Charge transfer with four strictly correlated electrons on 9 sites of a face-centred cubic lattice

A finite lattice model has four electrons, at most two per site. With coordinates in units of 1/√2, the sites are A (2,0,0), B (1,1,0), C (1,0,1), D (0,1,1), E (2,1,1), F (2,0,2), G (1,1,2), H (2,2,2), J (2,1,3). The Coulomb pair energy 120/r is rounded to w = 120, 85, 69, 60, 54 at squared distances r² = 1, 2, 3, 4, 5. A pair on one site has w = 180. For 0 ≤ x ≤ 1 the mean occupations are ρ = A 0.2 + x, B 1 − x, C 0.4, D 1.2 − x, E 0.4, F 0.2, G 0.4, H 0.2, J x. A plan is a mixture of configurations (lists of occupied sites) with these means, and V(x) is the least mean repulsion of any plan.

The pair energies are
    A   B   C   D   E   F   G   H   J
A 180 120 120  69 120  85  69  60  54
B     180 120 120 120  69  85  69  54
C         180 120 120 120 120  69  69
D             180  85  69 120  69  60
E                 180 120 120 120  85
F                     180 120  85 120
G                         180 120 120
H                             180 120
J                                 180

Lower bounds. For a potential u on the sites, let c be the least of repulsion minus summed u over the 414 configurations. Averaging over a plan gives V(x) ≥ c + Σ u_i ρ_i(x), a line of slope u_A + u_J − u_B − u_D. Each u below is optimal at the stated x, and a configuration that attains c is in brackets.
1. At x = 0, u = (75, 161, 177, 186, 142, 75, 142, 24, 0) has c = 583 − 564 = 19 (ABDG) and Σuρ = 603.4 − 272x, so V ≥ 622.4 − 272x.
2. At x = 1, u = (89, 45, 95, 0, 111, 95, 95, 35, 55) has c = 546 − 328 = 218 (AAGJ) and Σuρ = 209.2 + 99x, so V ≥ 427.2 + 99x.
3. Lines 1 and 2 cross at x ≈ 0.53, where u = (59, 110, 125, 81, 106, 46, 106, 15, 0) has c = 583 − 356 = 227 (ABDG) and Σuρ = 366 − 132x, so V ≥ 593 − 132x.
4. Lines 1 and 3 cross at x = 0.21, where u = (70, 130, 145, 101, 128, 59, 117, 26, 0) has c = 583 − 418 = 165 (ABDG) and Σuρ = 438.2 − 161x, so V ≥ 603.2 − 161x.
5. Lines 2 and 3 cross at x ≈ 0.72, where u = (57, 57, 107, 12, 88, 46, 72, 6, 0) has c = 537 − 221 = 316 (ABCJ) and Σuρ = 200 − 12x, so V ≥ 516 − 12x.
6. Lines 1 and 4 cross at x ≈ 0.17, where u = (75, 146, 177, 171, 142, 75, 142, 24, 0) has c = 583 − 534 = 49 (ABDG) and Σuρ = 570.4 − 242x, so V ≥ 619.4 − 242x.
7. Lines 3 and 4 cross at x ≈ 0.35, where u = (70, 123, 138, 94, 123, 59, 112, 21, 0) has c = 583 − 399 = 184 (ABDG) and Σuρ = 415 − 147x, so V ≥ 599 − 147x.
8. Lines 3 and 5 cross at x ≈ 0.64, where u = (50, 75, 116, 46, 97, 46, 97, 15, 0) has c = 548 − 268 = 280 (ABFG) and Σuρ = 276.4 − 71x, so V ≥ 556.4 − 71x.
9. Lines 5 and 8 cross at x ≈ 0.68, where u = (41, 57, 107, 28, 88, 46, 88, 6, 0) has c = 548 − 232 = 316 (ABFG) and Σuρ = 222.4 − 44x, so V ≥ 538.4 − 44x.

Upper bounds. At both ends, and wherever the highest line changes, a plan attains it:
x = 0: 0.2 ABDG + 0.2 BCDE + 0.2 BCDH + 0.2 BDDF + 0.2 BDEG costs 0.2·583 + 0.2·685 + 0.2·567 + 0.2·627 + 0.2·650 = 622.4.
Lines 1 and 6, x = 3/30 = 0.1: 0.2 ABDG + 0.2 BCDH + 0.1 ADDE + 0.1 BCDE + 0.1 BCDJ + 0.1 BDEF + 0.1 BDEG + 0.1 BDFG costs 0.2·583 + 0.2·567 + 0.1·608 + 0.1·685 + 0.1·543 + 0.1·583 + 0.1·650 + 0.1·583 = 595.2.
Lines 6 and 4, x = 16.2/81 = 0.2: 0.4 ABDG + 0.2 BCDH + 0.2 BDEF + 0.2 CDEJ costs 0.4·583 + 0.2·567 + 0.2·583 + 0.2·539 = 571.
Lines 4 and 7, x = 4.2/14 = 0.3: 0.4 ABDG + 0.2 CDEJ + 0.1 ACDH + 0.1 BCEJ + 0.1 BDEF + 0.1 BDFH costs 0.4·583 + 0.2·539 + 0.1·507 + 0.1·568 + 0.1·583 + 0.1·481 = 554.9.
Lines 7 and 3, x = 6/15 = 0.4: 0.2 ABDG + 0.2 ABFG + 0.2 ACDH + 0.2 BDEJ + 0.2 CDEJ costs 0.2·583 + 0.2·548 + 0.2·507 + 0.2·524 + 0.2·539 = 540.2.
Lines 3 and 8, x = 36.6/61 = 0.6: 0.2 ABFG + 0.2 ABGJ + 0.2 ACDH + 0.2 ADEJ + 0.2 CDEJ costs 0.2·548 + 0.2·502 + 0.2·507 + 0.2·473 + 0.2·539 = 513.8.
Lines 8 and 9, x = 18/27 = 2/3: 4/15 ADEJ + 2/15 ABFG + 2/15 ABGJ + 2/15 ACDJ + 2/15 ACGH + 1/15 ADFH + 1/15 BCEJ + 1/15 CDEJ costs (4/15)·473 + (2/15)·548 + (2/15)·502 + (2/15)·492 + (2/15)·558 + (1/15)·437 + (1/15)·568 + (1/15)·539 = 7636/15.
Lines 9 and 5, x = 22.4/32 = 0.7: 0.3 ADEJ + 0.1 ABFG + 0.1 ABGJ + 0.1 ACDJ + 0.1 ACGH + 0.1 ACGJ + 0.1 ADFH + 0.1 BCEJ costs 0.3·473 + 0.1·548 + 0.1·502 + 0.1·492 + 0.1·558 + 0.1·552 + 0.1·437 + 0.1·568 = 507.6.
Lines 5 and 2, x = 88.8/111 = 0.8: 0.2 ABGJ + 0.2 ACEJ + 0.2 ACGJ + 0.2 ADEJ + 0.2 ADFH costs 0.2·502 + 0.2·568 + 0.2·552 + 0.2·473 + 0.2·437 = 506.4.
x = 1: 0.2 AAGJ + 0.2 ACEJ + 0.2 ACHJ + 0.2 ADFJ + 0.2 AEGJ costs 0.2·546 + 0.2·568 + 0.2·492 + 0.2·457 + 0.2·568 = 526.2.
Mixing neighbouring plans attains it in between, so V is exact throughout. Its greatest sag below its end-to-end chord is 50.88, and relative to that the largest gap was 87% with 2 lines, 18% with 3 or 4, 5.0% with 5 to 7 and 0.96% with 8.

At a kink two potentials are optimal, so their difference stops a combination of counts n from fluctuating:
x | slope | in every optimal plan
0.1 | −272 → −242 | n(BD) = 2
0.2 | −242 → −161 | 18n(H) + 16n(J) + 11n(A) + 2n(E) − 9n(G) − 16n(C) − 54n(D) = −52, and also n(D) = 1
0.3 | −161 → −147 | 7n(AFJ) + 2n(EGH) = 9
0.4 | −147 → −132 | 13n(J) + 7n(GH) + 2n(A) − 4n(E) = 9, and also n(AE) = 1
0.6 | −132 → −71 | 9n(FHJ) − 26n(BD) = −17
2/3 | −71 → −44 | n(FJ) − n(BD) = 0
0.7 | −44 → −12 | n(A) − n(DG) = 0
0.8 | −12 → 99 | 67n(J) + 61n(F) + 44n(A) + 41n(H) + 35n(EG) = 146, and also n(A) = 1
For any bias b between −12 and 99, V(x) − bx is least at x = 0.8.